Ground-state bootstrap of two coupled Kerr oscillators with two-photon driving

Bosonic modes a and b have, with no cut-off on the number of quanta,
  H = a†²a² − a†a − 0.5(a†² + a²) + 2b†²b² − 2(b†² + b²) − 0.5(a†b + b†a) + 0.25(a†b†a + a†ab).
Bound its lowest eigenvalue E₀ on both sides.

Bounds, including derived ones, are rounded outwards (lower ones down, upper ones up). Widths and growth factors come from the printed numbers.

Means are taken in a ground state, averaged over complex conjugation, so they are real. The equations of motion are
  [a, H] = 2a†a² + 0.25b†a + 0.25ab − a† − a − 0.5b
  [b, H] = 4b†b² + 0.25a†a − 0.5a − 4b†
Stationarity, ⟨[O, H]⟩ = 0, gives
  O = a: 2⟨a†a²⟩ + 0.25⟨ab⟩ + 0.25⟨b†a⟩ − 2⟨a⟩ − 0.5⟨b⟩ = 0
  O = b: 4⟨b†b²⟩ + 0.25⟨a†a⟩ − 0.5⟨a⟩ − 4⟨b⟩ = 0
  O = a²: 4⟨a†a³⟩ + 0.5⟨a²b⟩ + 0.5⟨b†a²⟩ − 2⟨a†a⟩ − ⟨ab⟩ − 1 = 0
  O = a†b: −2⟨a†b†a²⟩ + 4⟨b†²ab⟩ + 0.25⟨a†a²⟩ − 0.25⟨b†ab⟩ − 0.25⟨b†²a⟩ − 0.5⟨a†a⟩ − 3⟨ab⟩ + ⟨b†a⟩ + 0.5⟨b†b⟩ = 0
  O = ab: 2⟨a†a²b⟩ + 4⟨b†ab²⟩ + 0.25⟨a†a²⟩ + 0.25⟨ab²⟩ + 0.25⟨b†ab⟩ − 0.5⟨a²⟩ − ⟨ab⟩ − 5⟨b†a⟩ − 0.5⟨b²⟩ + 0.25⟨a⟩ = 0
No operator lowers the ground energy, so ⟨O†[H, O]⟩ ≥ 0:
  O = a: −2⟨a†²a²⟩ − 0.5⟨a†ab⟩ + ⟨a²⟩ + ⟨a†a⟩ + 0.5⟨b†a⟩ ≥ 0
  O = a†: 2⟨a†²a²⟩ + 0.5⟨a†ab⟩ − ⟨a²⟩ + 3⟨a†a⟩ − 0.5⟨b†a⟩ + 0.5⟨b⟩ − 1 ≥ 0
  O = b: −4⟨b†²b²⟩ − 0.25⟨a†ab⟩ + 0.5⟨b†a⟩ + 4⟨b²⟩ ≥ 0
  O = b†: 4⟨b†²b²⟩ + 0.25⟨a†ab⟩ − 0.5⟨b†a⟩ − 4⟨b²⟩ + 8⟨b†b⟩ ≥ 0
  O = a†a: 2⟨a²⟩ + 0.5⟨b†a⟩ ≥ 0
  O = a†b: 2⟨a†²b†a²b⟩ − 4⟨a†b†²ab²⟩ − 0.25⟨a†²a²b⟩ + 0.5⟨a†b†ab²⟩ + 0.5⟨a†b†a²⟩ − ⟨b†a²b⟩ + 4⟨a†ab²⟩ + 3⟨a†b†ab⟩ − 0.5⟨b†²ab⟩ − 4⟨b†²b²⟩ − 0.5⟨a†ab⟩ + 0.5⟨b†b²⟩ + 0.5⟨b†a⟩ + 4⟨b²⟩ − ⟨b†b⟩ ≥ 0

By themselves, squares O†O with O above degree 2 add nothing, since their leading terms can't cancel. They count in the rows that impose both ⟨O†O⟩ ≥ 0 and ⟨O†[H, O]⟩ ≥ 0. The table has the least and greatest ⟨H⟩ that the constraints allow, for all O up to a degree, from exactly checked semidefinite duals. The width between them is relative to 0.371, the best upper bound's gain over the best coherent state, whose energy is about −4.834.

constraints | free moments | lower | upper | width | seconds
squares only | 37 | −5.247 | none | — | 0.03
both, degree 2 | 52 | −5.243 | −1.581 | 9.9 | 0.1
both, degree 3 | 121 | −5.20534 | −2.563 | 7.1 | 2
both, degree 4 | 229 | −5.204832314 | −4.212 | 2.7 | 26

A trial state with 30 oscillator states a mode gives E₀ ≤ −5.204832301. With constraints left out at degree 3, each bound's distance from the opposite end of the best interval, [−5.204832314, −5.204832301], grows by the factor in brackets:

restriction | lower | upper
O above degree 2 only annihilates | −5.218 (×26) | −2.060 (×1.2)
O above degree 2 has at most one creation operator | −5.2101 (×10) | −2.146 (×1.2)
no O above degree 2 mixes modes | −5.2129 (×16) | −2.193 (×1.1)
⟨O†[H, O]⟩ ≥ 0 only to degree 2, stationarity kept | −5.2070 (×4.3) | −2.274 (×1.1)
⟨O†O⟩ only to degree 2 | −5.228 (×46) | −2.045 (×1.2)

With ⟨H⟩ at most the trial state's energy, the constraints bound other means, beside uncertified values.

mean of | certified at degree 3 | an optimum with squares only
a†a | [1.7293, 1.7355] | 1.75
b†b | [1.3045, 1.3072] | 1.33
a†²a² | [2.125, 2.143] | 2.10
a† + a | [−2.519, −2.503] | −2.38
a†² + a² | [2.6310, 2.6398] | 2.66
a†b + b†a | [2.853, 2.868] | 2.83
a†b† + ab | [2.849, 2.866] | 2.79
a†b†ab | [2.2562, 2.2651] | 2.30

The best coherent state, rounded to a = −1.2 and b = −1.1, gives E₀ ≤ −4.830. The ratio ⟨a†²a²⟩/⟨a†a⟩² is in [0.705, 0.717], so the number distribution is narrower than Poisson's. The variance of a + a† is in [0.74, 0.85], below the vacuum's 1.